A parabolic quantum dot with Rashba coupling in a magnetic field

An electron in the continuum plane has H = ½π² + ½r² + (σ_xπ_y − σ_yπ_x) + ½σ_z, with π = p + 0.75(−y, x) for a field B = 1.5, Pauli matrices σ and ħ = m = e = 1. Enclose E, the second level with J = L_z + σ_z/2 = −5/2.

Bounds, including intermediate ones, are rounded outwards (lower ones down, upper ones up). Relative gaps and percentages come from the printed numbers.

The Fock–Darwin frequencies are Ω = √(1 + 0.5625) = 1.25 and Ω ± B/2 = 2 and 0.5. With n₊ and n₋ circular quanta, L_z = n₊ − n₋ and the energy is 1.25 + 2n₊ + ½n₋ + ½σ_z. The coupling raises n₊ while turning ↑ to ↓, with the squared element (1·2)²(n₊ + 1)/1.25 = 3.2(n₊ + 1), and raises n₋ while turning ↓ to ↑, with 0.2(n₋ + 1). The sector is a chain with energies aᵢ and bonds bᵢ from i to i + 1:
i | n₊, n₋, spin | aᵢ | bᵢ²
0 | 0, 2, ↓ | 1.75 | 0.6
1 | 0, 3, ↑ | 3.25 | 3.2
2 | 1, 3, ↓ | 4.25 | 0.8
3 | 1, 4, ↑ | 5.75 | 6.4
4 | 2, 4, ↓ | 6.75 | 1
5 | 2, 5, ↑ | 8.25 | 9.6
6 | 3, 5, ↓ | 9.25 | 1.2
7 | 3, 6, ↑ | 10.75 | 12.8
8 | 4, 6, ↓ | 11.75 | 1.4
9 | 4, 7, ↑ | 13.25 | 16

Cutting the chain gives upper bounds. For lower bounds, Cauchy–Schwarz trades each bond b of the tail for shifts −w and −b²/w of its two sites. If the tail then stays above ε, there are at most as many levels below ε as negative pivots dᵢ = aᵢ − ε − bᵢ²/dᵢ₊₁.

Keep 4 sites, with w alternating between 1.6 and 0.23 from b₃ on. Site 4 becomes 6.75 − 0.23 − 6.4/1.6 ≥ 2.520, and site 5 becomes 8.25 − 1.6 − 1/0.23 ≥ 2.302. Every two sites these rise by 0.50 and 1.6. At ε = 2.285:
  d₃ = 3.465 − 1.6 ≈ 1.865
  d₂ = 1.965 − 0.8/1.865 ≈ 1.53605
  d₁ = 0.965 − 3.2/1.53605 ≈ −1.1183
  d₀ = −0.535 + 0.6/1.1183 ≈ 0.0015
With one negative pivot, E ≥ 2.285. The plain cut at ε = 2.345 has
  d₃ = 3.405
  d₂ = 1.905 − 0.8/3.405 ≈ 1.67005
  d₁ = 0.905 − 3.2/1.67005 ≈ −1.0111
  d₀ = −0.595 + 0.6/1.0111 ≈ −0.0016
With two negative pivots, E ≤ 2.345.

Keep 8 sites, with w alternating between 1.4 and 0.15 from b₇ on. Site 8 becomes 11.75 − 0.15 − 12.8/1.4 ≥ 2.4571428, and site 9 becomes 13.25 − 1.4 − 1.4/0.15 ≥ 2.5166666. Every two sites these rise by 0.21 and 1.2. At ε = 2.2913441:
  d₇ = 8.4586559 − 1.4 ≈ 7.0586559
  d₆ = 6.9586559 − 1.2/7.0586559 ≈ 6.78865186
  d₅ = 5.9586559 − 9.6/6.78865186 ≈ 4.54453124
  d₄ = 4.4586559 − 1/4.54453124 ≈ 4.238611203
  d₃ = 3.4586559 − 6.4/4.238611203 ≈ 1.94872737
  d₂ = 1.9586559 − 0.8/1.94872737 ≈ 1.54813157
  d₁ = 0.9586559 − 3.2/1.54813157 ≈ −1.10835188
  d₀ = −0.5413441 + 0.6/1.10835188 ≈ 0.00000022
With one negative pivot, E ≥ 2.2913441. The plain cut at ε = 2.2913502 has
  d₇ = 8.4586498
  d₆ = 6.9586498 − 1.2/8.4586 ≈ 6.81678
  d₅ = 5.9586498 − 9.6/6.81678 ≈ 4.55036
  d₄ = 4.4586498 − 1/4.55036 ≈ 4.238887
  d₃ = 3.4586498 − 6.4/4.238887 ≈ 1.9488195
  d₂ = 1.9586498 − 0.8/1.9488195 ≈ 1.54814488
  d₁ = 0.9586498 − 3.2/1.54814488 ≈ −1.10834021
  d₀ = −0.5413502 + 0.6/1.10834021 ≈ −0.00000018
With two negative pivots, E ≤ 2.2913502.

In exact arithmetic, with gaps relative to the oscillator energy 1.25:
sites | first w | lower | upper | relative gap | seconds
2 | 2.3 | 2.2 | 3.6 | 1.1 | 0.04
3 | 0.43 | 2.28 | 2.42 | 0.11 | 0.04
4 | 1.6 | 2.285 | 2.345 | 0.048 | 0.04
5 | 0.23 | 2.2911 | 2.2957 | 0.0037 | 0.04
6 | 1.5 | 2.2912 | 2.2925 | 0.0010 | 0.04
8 | 1.4 | 2.2913441 | 2.2913502 | 4.9e-6 | 0.04
10 | 1.4 | 2.291344325 | 2.291344340 | 1.2e-8 | 0.04

The eigenstate's weights on sites 0 to 7 are about 0.4292, 0.2096, 0.2799, 0.0590, 0.0210, 0.0010, 2.1e-4 and 5.1e-6 (uncertified). They give ⟨σ_z⟩ ≈ −0.461. Second-order perturbation theory from site 1 gives 3.25 + 0.6/1.5 − 3.2/1 ≈ 0.450, which is below the best lower bound by 147% of 1.25.

The lowest level at six values of J:
J | without the coupling | lower | upper
3/2 | 3.75 | 1.64295 | 1.64296
1/2 | 1.75 | 0.36359 | 0.36360
−1/2 | 0.75 | 0.43166 | 0.43167
−3/2 | 1.25 | 0.77083 | 0.77084
−5/2 | 1.75 | 1.14464 | 1.14465
−7/2 | 2.25 | 1.53679 | 1.53680
Of these, J = 1/2 is the lowest.